Quantum free energy of scalar vibrations on a three-dimensional net with coordination 3, 5 and 6 at T = 1/10

The infinite net has sites A, B and C in each cell (r₁,r₂,r₃). The bonds are A–B, A–B(0,−1,0), A–C(1,0,−1), B–B(0,0,1), B–C, B–C(0,1,0), C–C(0,1,0) and their translates, where a bare letter means cell 0. Each site has one displacement u, with mass 1 on A, B and 2 on C. Bonds have energy ½κ(u − u′)², with κ = 1 on every bond. With ħ and Boltzmann's constant 1, bound W, the excess of the quantum over the classical free energy per mode.

Bounds are rounded outwards (lower ones down, upper ones up), and the gaps between them come from the printed numbers.

W is the mean of g = T ln(sinh y/y), y = 5√x, over the eigenvalues x = ω² of D, the matrix of force constants with each row divided by the mass of its site. As a sum of T ln(1 + x/ν²) over Matsubara frequencies ν, g(x) has derivatives of alternating sign. The absolute entries of D map the site weights (2, 5, 1) to (17, 46, 19/2), at most 19/2 times as much, so x ≤ 19/2.

Site A has one spring to mass 2 and two springs to mass 1, so Dᵢᵢ = 3 and (D²)ᵢᵢ = 3² + 1/2 + 2×1 = 23/2.
Site B has two springs to mass 2 and four springs to mass 1, so Dᵢᵢ = 6 and (D²)ᵢᵢ = 6² + 2×1/2 + 4×1 = 41.
Site C has two springs to mass 2 and three springs to mass 1, so Dᵢᵢ = 5/2 and (D²)ᵢᵢ = (5/2)² + 2×1/4 + 3×1/2 = 33/4.

For k = 0, 1, …, the moments mₖ = ⟨xᵏ⟩ begin 1, 23/6, 81/4, 3077/24, 43043/48, 212251/32, 3247639/64, 152428411/384. The means of (19/2 − x)xᵏ begin 17/3, 97/6, 385/6, 1285/4, 22633/12, 392565/32.

A Gauss, Radau or Lobatto rule replaces the spectrum by a few weighted nodes with the same moments up to order K, fixing none, one or both ends of x's range as nodes. The others are the roots of a polynomial that is orthogonal under the weight which vanishes at those ends. The rule integrates a Hermite interpolant of g, whose remainder has one sign, so rules with a node at 0 give lower bounds and the others upper bounds.
K = 1: Lobatto gives (34/57) g(0) + (23/57) g(19/2), so W ≥ 0.483.
   Gauss gives g(23/6), so W ≤ 0.682.
K = 2: Radau gives (200/729) g(0) + (529/729) g(243/46), so W ≥ 0.606.
   Radau gives (289/339) g(97/34) + (50/339) g(19/2) ≈ 0.479 + 0.177, so W ≤ 0.656.
K = 3: Lobatto gives 0.16774 g(0) + 0.73643 g(385/97) + 0.095829 g(19/2) ≈ 0 + 0.513 + 0.115, so W ≥ 0.628.
   Gauss, from the roots of 400x² − 3642x + 5861, gives 0.6459 g(2.088) + 0.35408 g(7.0168) ≈ 0.2942 + 0.3529, so W ≤ 0.648.
K = 4: Radau, from the roots of 11722x² − 121139x + 247880, gives 0.08425 g(0) + 0.6485156 g(2.810679) + 0.26723 g(7.5237) ≈ 0 + 0.36078 + 0.27800, so W ≥ 0.6387.
   Radau, from the roots of 7362x² − 56380x + 77485, gives 0.54422 g(1.7951) + 0.405165 g(5.86313) + 0.050618 g(19/2) ≈ 0.22335 + 0.36141 + 0.06065, so W ≤ 0.6455.
K = 5: Lobatto, from the roots of 154970x² − 1422452x + 2566385, gives 0.06113 g(0) + 0.60201 g(2.4675) + 0.3056 g(6.711) + 0.03123 g(19/2) ≈ 0 + 0.3070 + 0.2964 + 0.0374, so W ≥ 0.6408.
   Gauss, from the roots of 250612x³ − 3328294x² + 12022598x − 10819219, gives 0.3630 g(1.359) + 0.43642 g(4.0223) + 0.2006 g(7.900) ≈ 0.1224 + 0.3068 + 0.2150, so W ≤ 0.6442.

Gaps are relative to the last row's midpoint, W ≈ 0.643, and some odd K are skipped.
K | W ≥ | W ≤ | gap/W
6 | 0.6422 | 0.6439 | 0.26%
7 | 0.64270 | 0.64356 | 0.13%
8 | 0.64308 | 0.64349 | 0.064%
10 | 0.64327 | 0.64340 | 0.020%
12 | 0.643334 | 0.643374 | 0.0062%
14 | 0.643349 | 0.643364 | 0.0023%
16 | 0.6433550 | 0.6433601 | 0.00079%
These rules and 16 exact moments took 0.2 s. The Wigner–Kirkwood series begins 115/72 − 225/32 + 1923125/27216 − 19215625/20736 ≈ −861.5, with growing terms. At K = 8, knowing only x ≤ 19 gives W ≤ 0.64353, and having no ceiling W ≤ 0.64356, which multiply the gap by 1.1 and 1.2.

Doubling the mass of every C changes the moments to 1, 41/12, 289/16, 22343/192, 630931/768, …, and K = 16 then gives 0.5813363 ≤ W′ ≤ 0.5813436. The reduced isotopic partition-function ratio r per C has ln r = 3(W − W′)/T, so 1.86034 ≤ ln r ≤ 1.86072, where Bigeleisen and Mayer's first-order formula gives 5.21.